A ladder of bounds on the lowest ¹Σ⁺, ³Σ⁺ and ³Π levels of two electrons on three charges 5/4 (line with spacings R and 3R/2, R = 2.5 bohr)

Two electrons move in the continuum around fixed point charges: X(1), X(2) and X(3) lie on a line in that order, with spacings R and 3R/2, where R = 2.5. In atomic units Ĥ = h₁ + h₂ + 1/r₁₂, with h = −∇²/2 − (5/4)/r_X(1) − (5/4)/r_X(2) − (5/4)/r_X(3). Energies omit the Coulomb energy among the centres, (25/16)/2.5 + (25/16)/3.75 + (25/16)/6.25 ≈ 1.292. The point group is C∞v, of whose rotations about the z axis only multiples of 45° are used to sort the states. In each of the sectors ¹Σ⁺ (totally symmetric), ³Σ⁺ and ³Π (transforming like x), the levels are E₀ ≤ E₁ ≤ …, with each multiplet counted once. Enclose E₀.

Bounds are rounded outwards (lower ones and ρ down, upper ones up). Percentage gaps come from the printed numbers.

The simplest bound unites the centres. With the hydrogen-like g_A = −∇²/2 − 3.75/r_A, h = (1/3)g_X(1) + (1/3)g_X(2) + (1/3)g_X(3), so dropping the repulsion and filling each g's shells gives at least −14.0625 for singlets (1s²) and −8.7890625 for triplets (1s 2s). The states of h below −0.442 are counted by the eigenvalues above 1 of its Birman–Schwinger kernel. Expanding that in 1155 Sturmians, with a bound on the rest, shows that eigenvalue number 18 is at most 0.973, so there are only 17: 7×σ + 4×π + δ. Gaussian orbitals |i⟩ approximate those, and 5×σ + 3×π + δ more allow for correlation. Bounds on their residuals prove h ≥ Σ eᵢ|i⟩⟨i| − 0.442(1 − P), where P projects on all 30. These are the main ones used below, with their radius about the centre of charge, their mean inverse distance from each kind of centre (which shows where they sit) and their e:

orbital | √⟨r²⟩ | ⟨1/r_X(1)⟩ | ⟨1/r_X(2)⟩ | ⟨1/r_X(3)⟩ | e
1σ | 1.94 | 0.66 | 1.04 | 0.24 | −1.6713
2σ | 2.90 | 0.84 | 0.56 | 0.44 | −1.3793
3σ | 3.30 | 0.38 | 0.44 | 1.00 | −1.2982
1π | 2.99 | 0.35 | 0.44 | 0.23 | −0.8539
4σ | 3.4 | 0.27 | 0.45 | 0.39 | −0.7510
2π | 4.0 | 0.27 | 0.29 | 0.32 | −0.6671
3π | 5.0 | 0.26 | 0.29 | 0.24 | −0.5129

¹Σ⁺ has 12·13/2 (σ⊗σ) + 7·8/2 (π⊗π) + 2·3/2 (δ⊗δ) = 109 configurations. ³Σ⁺ has 12·11/2 (σ⊗σ) + 7·6/2 (π⊗π) + 2·1/2 (δ⊗δ) = 88 configurations. ³Π has 12·7 (σ⊗π) + 7·2 (π⊗δ) = 98 configurations. Without repulsion a configuration has its bare energy, the sum of its e. A state with an electron outside P is only known to lie above −1.6713 − 0.442 = −2.1133, a ceiling on every bound from these orbitals. Bazley's projection restores part of the repulsion: by Cauchy–Schwarz, 1/r₁₂ is at least the operator that is (Q r₁₂ Q)⁻¹ on a set Q of configurations and 0 elsewhere, so that replacement lowers every level.

Alone in Q, a configuration is lifted by 1/⟨r₁₂⟩, which is less than its true ⟨1/r₁₂⟩, while the others stay at their bare energies. The lowest few are:

sector | configuration | bare | ⟨r₁₂⟩ | bare + 1/⟨r₁₂⟩ | ⟨1/r₁₂⟩
¹Σ⁺ | (1σ)² | −1.6713 − 1.6713 = −3.3426 | 2.013 | −2.85 | 0.675
¹Σ⁺ | 1σ 2σ | −1.6713 − 1.3793 = −3.0506 | 2.415 | −2.64 | 0.626
¹Σ⁺ | 1σ 3σ | −1.6713 − 1.2982 = −2.9695 | 3.905 | −2.71 | 0.401
¹Σ⁺ | (2σ)² | −1.3793 − 1.3793 = −2.7586 | 3.416 | −2.47 | 0.487
³Σ⁺ | 1σ 2σ | −1.6713 − 1.3793 = −3.0506 | 3.376 | −2.75 | 0.347
³Σ⁺ | 1σ 3σ | −1.6713 − 1.2982 = −2.9695 | 4.108 | −2.73 | 0.282
³Σ⁺ | 2σ 3σ | −1.3793 − 1.2982 = −2.6775 | 5.392 | −2.49 | 0.213
³Σ⁺ | 1σ 4σ | −1.6713 − 0.7510 = −2.4223 | 3.777 | −2.16 | 0.315
³Π | 1σ 1π | −1.6713 − 0.8539 = −2.5252 | 3.226 | −2.22 | 0.365
³Π | 1σ 2π | −1.6713 − 0.6671 = −2.3384 | 4.327 | −2.11 | 0.272
³Π | 2σ 1π | −1.3793 − 0.8539 = −2.2332 | 3.758 | −1.97 | 0.317
³Π | 1σ 3π | −1.6713 − 0.5129 = −2.1842 | 4.892 | −1.98 | 0.257

With Q made of all configurations of the lowest orbitals (23 s in all), each sector's first two levels are bounded as follows:

orbitals | size of Q in ¹Σ⁺ | E₀ ≥ | E₁ ≥ | size of Q in ³Σ⁺ | E₀ ≥ | E₁ ≥ | size of Q in ³Π | E₀ ≥ | E₁ ≥
1 | 1 | −3.0506 | −2.9695 | 0 | −3.0506 | −2.9695 | 0 | −2.5252 | −2.3384
2 | 3 | −2.9695 | −2.8426 | 1 | −2.9695 | −2.7545 | 0 | −2.5252 | −2.3384
3 | 6 | −2.8486 | −2.7558 | 3 | −2.7832 | −2.6699 | 0 | −2.5252 | −2.3384
5 | 7 | −2.8462 | −2.7556 | 3 | −2.7832 | −2.6699 | 3 | −2.3384 | −2.2150
8 | 13 | −2.8410 | −2.7497 | 7 | −2.7815 | −2.6647 | 8 | −2.2139 | −2.1842
11 | 31 | −2.8397 | −2.7472 | 22 | −2.7796 | −2.6597 | 14 | −2.2132 | −2.1842
17 | 39 | −2.8388 | −2.7470 | 27 | −2.7796 | −2.6593 | 32 | −2.2096 | ceiling
23 | 63 | −2.8331 | −2.7439 | 47 | −2.7785 | −2.6565 | 55 | −2.2079 | ceiling
30 | 109 | −2.8269 | −2.7405 | 88 | −2.7774 | −2.6482 | 98 | −2.2039 | ceiling

For a normalized ψ of K symmetrized correlated Gaussians, λ = ⟨Ĥ⟩ is an upper bound and r = (Ĥ − λ)ψ is the residual. If λ < ρ ≤ E₁, then (Ĥ − E₀)(Ĥ − ρ) ≥ 0, which gives Temple's E₀ ≥ λ − ‖r‖²/(ρ − λ). Even with half its kinetic energy, h is certified to stay above −2.8. So with T the electrons' kinetic energy and any s > 0, Ĥ + c ≥ (T + s)/2 for c = 5.6 + s/2. Dividing the product by Ĥ + c discounts the residual's short wavelengths, and gives the weighted bound E₀ ≥ λ − μ(ρ + c)/(ρ − λ) for a certified μ ≥ 2⟨r|(T + s)⁻¹|r⟩. Both norms are rounded up far enough to cover the rounding of λ.

¹Σ⁺ has ρ = −2.741, s = 1 and c = 6.1:

K | λ | ‖r‖² | μ | Temple's bound | weighted bound | seconds
4 | −2.741 | 1.27 | 0.0977 | no bound | no bound | 0.09
8 | −2.775 | 0.837 | 0.0404 | −27.4 | −6.767 | 0.2
16 | −2.801 | 0.907 | 0.0328 | −18.0 | −4.638 | 0.5
32 | −2.814 | 0.525 | 0.00722 | −10.01 | −3.147 | 1.0
64 | −2.8167 | 0.237 | 0.000987 | −5.95 | −2.8605 | 2.3
128 | −2.81712 | 0.0906 | 9.35×10⁻⁵ | −4.01 | −2.82125 | 6.8
256 | −2.817156 | 0.0346 | 7.75×10⁻⁶ | −3.272 | −2.817498 | 27

In the last row ρ − λ = 0.076156, so the weighted bound subtracts 7.75×10⁻⁶·3.359/0.076156 ≤ 0.000342.

³Σ⁺ has ρ = −2.649, s = 1 and c = 6.1:

K | λ | ‖r‖² | μ | Temple's bound | weighted bound | seconds
4 | −2.695 | 1.38 | 0.126 | −32.7 | −12.148 | 0.07
8 | −2.747 | 1.09 | 0.0438 | −13.9 | −4.290 | 0.2
16 | −2.7675 | 0.739 | 0.0171 | −9.01 | −3.2655 | 0.4
32 | −2.7742 | 0.417 | 0.00340 | −6.11 | −2.8680 | 0.8
64 | −2.7755 | 0.185 | 0.000422 | −4.24 | −2.7871 | 2.2
128 | −2.775708 | 0.0677 | 3.55×10⁻⁵ | −3.311 | −2.776675 | 6.4
256 | −2.775720 | 0.0261 | 3.77×10⁻⁶ | −2.982 | −2.775823 | 25

In the last row ρ − λ = 0.126720, so the weighted bound subtracts 3.77×10⁻⁶·3.451/0.126720 ≤ 0.000103.

³Π has ρ = −2.114, s = 1 and c = 6.1 (its Gaussians also reach ³Φ, which Bazley's bound puts above −2.1133):

K | λ | ‖r‖² | μ | Temple's bound | weighted bound | seconds
4 | −2.157 | 0.634 | 0.0525 | −17.0 | −7.024 | 0.1
8 | −2.183 | 0.467 | 0.0229 | −8.96 | −3.506 | 0.2
16 | −2.1954 | 0.339 | 0.0104 | −6.37 | −2.7047 | 0.5
32 | −2.1998 | 0.206 | 0.00246 | −4.61 | −2.3141 | 1.3
64 | −2.2009 | 0.0969 | 0.000456 | −3.32 | −2.2219 | 3.5
128 | −2.20106 | 0.0435 | 8.69×10⁻⁵ | −2.701 | −2.20504 | 9.9
256 | −2.201099 | 0.0210 | 1.86×10⁻⁵ | −2.443 | −2.201951 | 43

In the last row ρ − λ = 0.087099, so the weighted bound subtracts 1.86×10⁻⁵·3.986/0.087099 ≤ 0.000852.

Here are the lower bounds together. In brackets is each one's gap to the best upper bound, relative to the ionization energy (the ion's ground energy, from a separate trial function, less this level's upper bound: −1.671 + 2.817 = 1.146 for ¹Σ⁺, −1.671 + 2.775 = 1.104 for ³Σ⁺, −1.671 + 2.201 = 0.530 for ³Π).

method | ¹Σ⁺ | ³Σ⁺ | ³Π
united centres | −14.063 (981%) | −8.79 (545%) | −8.79 (1243%)
bare | −3.3426 (46%) | −3.0506 (25%) | −2.5252 (61%)
Bazley, one configuration | −3.0506 (20%) | −2.9695 (18%) | −2.3384 (26%)
Bazley, 30 orbitals | −2.8269 (0.85%) | −2.7774 (0.15%) | −2.2039 (0.53%)
Temple | −3.272 (40%) | −2.982 (19%) | −2.443 (46%)
weighted | −2.817498 (0.030%) | −2.775823 (0.0093%) | −2.201951 (0.16%)
E₀ ∈ | [−2.817498, −2.817156] | [−2.775823, −2.775720] | [−2.201951, −2.201099]

³Σ⁺ − ¹Σ⁺ is in [0.041333, 0.041778], and the first row whose bound on ³Σ⁺ proves that order is "Bazley, 30 orbitals". ³Π − ¹Σ⁺ is in [0.615205, 0.616399], and the first row whose bound on ³Π proves that order is "bare". Adding at least 1.291 for the centres puts ¹Σ⁺ above −1.527, at least 0.035 above separated centres with one 1s electron on a charge 5/4 and one 1s electron on another charge 5/4 (−25/32 − 25/32 = −1.5625). Adding at least 1.291 for the centres puts ³Σ⁺ above −1.485, at least 0.077 above separated centres with one 1s electron on a charge 5/4 and one 1s electron on another charge 5/4. The lowest triplet is ³Σ⁺, as the same methods give ³Π ≥ −2.201951 and at least −2.1133 in every other sector. The last trial functions have these means, which are not bounds (Σ runs over the electrons, and equivalent centres are averaged):

state | kinetic energy | r₁₂ | 1/r₁₂ | Σ1/r_X(1) | Σ1/r_X(2) | Σ1/r_X(3)
¹Σ⁺ | 1.328 | 3.57 | 0.365 | 1.299 | 1.501 | 0.808
³Σ⁺ | 1.484 | 4.90 | 0.227 | 1.067 | 1.178 | 1.345
³Π | 0.992 | 4.17 | 0.280 | 0.998 | 1.282 | 0.498